A Delsarte–Yudin test of the axes through a regular simplex with 6 vertices as a ground state of (1 − r²)³ on ℝP⁴

N = 6 undirected axes in ℝ⁵ act as classical particles. Two at an angle θ have the distance r = sin θ. The energy E sums (1 − r²)³ over all 15 pairs, and E₀ is its minimum. The candidate is the axes through the vectors in ℝ⁶ with 1 entry 5 and 5 entries −1, normalized, in the hyperplane of zero sum.

Each has squared length 30. Moving j of the positive entries, in C(1, j) C(5, j) ways, lowers the dot product by 36j, so the inner product of the unit vectors is 1 − (6/5)j. For axes these inner products are squared.

With t = cos²θ, a pair has f(t) = t³. The zonal polynomials of ℝP⁴ are P₁ = (5t − 1)/4, P₂ = (21t² − 14t + 1)/8, P₃ = (429t³ − 495t² + 135t − 5)/64, … Decimals are calculated from unrounded values, and then rounded.
t | partners n | f | P₁ | P₂ | P₃
1/25 | 5 | 1/15625 | −1/5 | 37/625 | −89/15625
So E/N = ½ Σ n f = 1/6250. The candidate's structure factors S_k = 1 + Σ n P_k are S₁ = 0, S₂ = 162/125, S₃ = 3036/3125, so it's a 1-design. Any configuration's S_k are sums of squares, and for h = Σ c_k P_k,
2E/N = 6c₀ − h(1) + Σ n (f − h) + Σ_(k≥1) c_k S_k.
A bound needs h ≤ f and c₁, c₂, … ≥ 0.

Equality needs h to touch f at the candidate's value of t, tangentially. That takes degree 1, which the design's strength covers. At t = 1/25, f = 1/15625 and f′ = 3/625, so the tangent is h = 13/15625 + (12/3125) P₁. The slack f − h = (1/25)(t − 1/25)²(2 + 25t) is nonnegative on [0, 1).

Hence E₀/N ≥ (6c₀ − h(1))/2 = (6 × 13/15625 − 73/15625)/2. Both slack sums vanish exactly on the candidate, so it is a ground state, and E₀/N = 0.000160000 exactly. Newton's products have no negative coefficient on P₁, P₂, …, so the proof works for every f with nonnegative derivatives: the candidate is universally optimal in Cohn and Kumar's sense.